A parabolic quantum dot with Rashba coupling in a magnetic field

An electron in the continuum plane has H = ½π² + 4.5r² + 0.25(σ_xπ_y − σ_yπ_x) + σ_z, with π = p + 1.25(−y, x) for a field B = 2.5, Pauli matrices σ and ħ = m = e = 1. Enclose E, the lowest level with J = L_z + σ_z/2 = −1/2.

Bounds, including intermediate ones, are rounded outwards (lower ones down, upper ones up). Relative gaps and percentages come from the printed numbers.

The Fock–Darwin frequencies are Ω = √(9 + 1.5625) = 3.25 and Ω ± B/2 = 4.5 and 2. With n₊ and n₋ circular quanta, L_z = n₊ − n₋ and the energy is 3.25 + 4.5n₊ + 2n₋ + σ_z. The coupling raises n₊ while turning ↑ to ↓, with the squared element (0.25·4.5)²(n₊ + 1)/3.25 = (81/208)(n₊ + 1), and raises n₋ while turning ↓ to ↑, with (1/13)(n₋ + 1). The sector is a chain with energies aᵢ and bonds bᵢ from i to i + 1:
i | n₊, n₋, spin | aᵢ | bᵢ²
0 | 0, 0, ↓ | 2.25 | 1/13
1 | 0, 1, ↑ | 6.25 | 81/208
2 | 1, 1, ↓ | 8.75 | 2/13
3 | 1, 2, ↑ | 12.75 | 81/104
4 | 2, 2, ↓ | 15.25 | 3/13
5 | 2, 3, ↑ | 19.25 | 243/208

Read as a gauge field, the coupling costs 0.0625, and the diamagnetic inequality gives H ≥ 3 − 0.0625 − 1 = 1.9375. Completing a square on each mode instead leaves 3.25 + 1 − 9/104 for ↑ and 3.25 − 1 − 1/26 for ↓, so H ≥ 115/52.

Cutting the chain gives upper bounds. For lower bounds, Cauchy–Schwarz trades each bond b of the tail for shifts −w and −b²/w of its two sites. If the tail then stays above ε, there are at most as many levels below ε as negative pivots dᵢ = aᵢ − ε − bᵢ²/dᵢ₊₁.

Keep 3 sites, with w alternating between 0.015 and 0.06 from b₂ on. Site 3 becomes 12.75 − 0.06 − (2/13)/0.015 ≥ 2.43358974, and site 4 becomes 15.25 − 0.015 − (81/104)/0.06 ≥ 2.25423076. Every two sites these rise by 1.4 and 0.0096. At ε = 2.23057280:
  d₂ = 6.5194272 − 0.015 ≈ 6.5044272
  d₁ = 4.0194272 − (81/208)/6.5044272 ≈ 3.95955674
  d₀ = 0.0194272 − (1/13)/3.95955674 ≈ 0.0000000060
With no negative pivots, E ≥ 2.23057280. The plain cut at ε = 2.23057348 has
  d₂ = 6.51942652
  d₁ = 4.01942652 − (81/208)/6.51943 ≈ 3.9596938
  d₀ = 0.01942652 − (1/13)/3.9596938 ≈ −0.0000000015
With one negative pivot, E ≤ 2.23057348.

Keep 4 sites, with w alternating between 0.06 and 0.014 from b₃ on. Site 4 becomes 15.25 − 0.014 − (81/104)/0.06 ≥ 2.2552307692, and site 5 becomes 19.25 − 0.06 − (3/13)/0.014 ≥ 2.7064835164. Every two sites these rise by 0.0096 and 1.0. At ε = 2.2305728190:
  d₃ = 10.519427181 − 0.06 ≈ 10.459427
  d₂ = 6.519427181 − (2/13)/10.459427 ≈ 6.50471833
  d₁ = 4.019427181 − (81/208)/6.50471833 ≈ 3.9595593962
  d₀ = 0.019427181 − (1/13)/3.9595593962 ≈ 0.000000000037
With no negative pivots, E ≥ 2.2305728190. The plain cut at ε = 2.2305728229 has
  d₃ = 10.5194271771
  d₂ = 6.5194271771 − (2/13)/10.519427 ≈ 6.50480222
  d₁ = 4.0194271771 − (81/208)/6.50480222 ≈ 3.9595601644
  d₀ = 0.0194271771 − (1/13)/3.9595601644 ≈ −0.000000000094
With one negative pivot, E ≤ 2.2305728229.

In exact arithmetic, with gaps relative to the oscillator energy 3.25:
sites | first w | lower | upper | relative gap | seconds
1 | 0.02 | 2.229 | 2.251 | 0.0068 | 0.04
2 | 0.06 | 2.23057 | 2.23087 | 9.2e-5 | 0.04
3 | 0.015 | 2.23057280 | 2.23057348 | 2.1e-7 | 0.04
4 | 0.06 | 2.2305728190 | 2.2305728229 | 1.2e-9 | 0.04

The eigenstate's weights on sites 0 to 3 are about 0.99507, 0.00488, 4.5e-5 and 6.3e-8 (uncertified). They give ⟨σ_z⟩ ≈ −0.990. Second-order perturbation theory from site 0 gives 2.25 − (1/13)/4 ≈ 2.230769, which is above the best upper bound by 0.0060% of 3.25.

The lowest level at six values of J:
J | without the coupling | lower | upper
3/2 | 8.75 | 8.46879 | 8.46880
1/2 | 4.25 | 4.10226 | 4.10227
−1/2 | 2.25 | 2.23057 | 2.23058
−3/2 | 4.25 | 4.21133 | 4.21134
−5/2 | 6.25 | 6.19227 | 6.19228
−7/2 | 8.25 | 8.17340 | 8.17341
Of these, J = −1/2 is the lowest. Any other J has n₊ ≥ 2 or n₋ ≥ 4, so its quanta carry at least 8. Completing squares with a share 0.05 of that energy absorbs the coupling, and leaves at least 3.25 + 0.95·8 + min(1 − (9/104)/0.05, −1 − (1/26)/0.05) ≥ 9.080, so J = −1/2 is the ground state.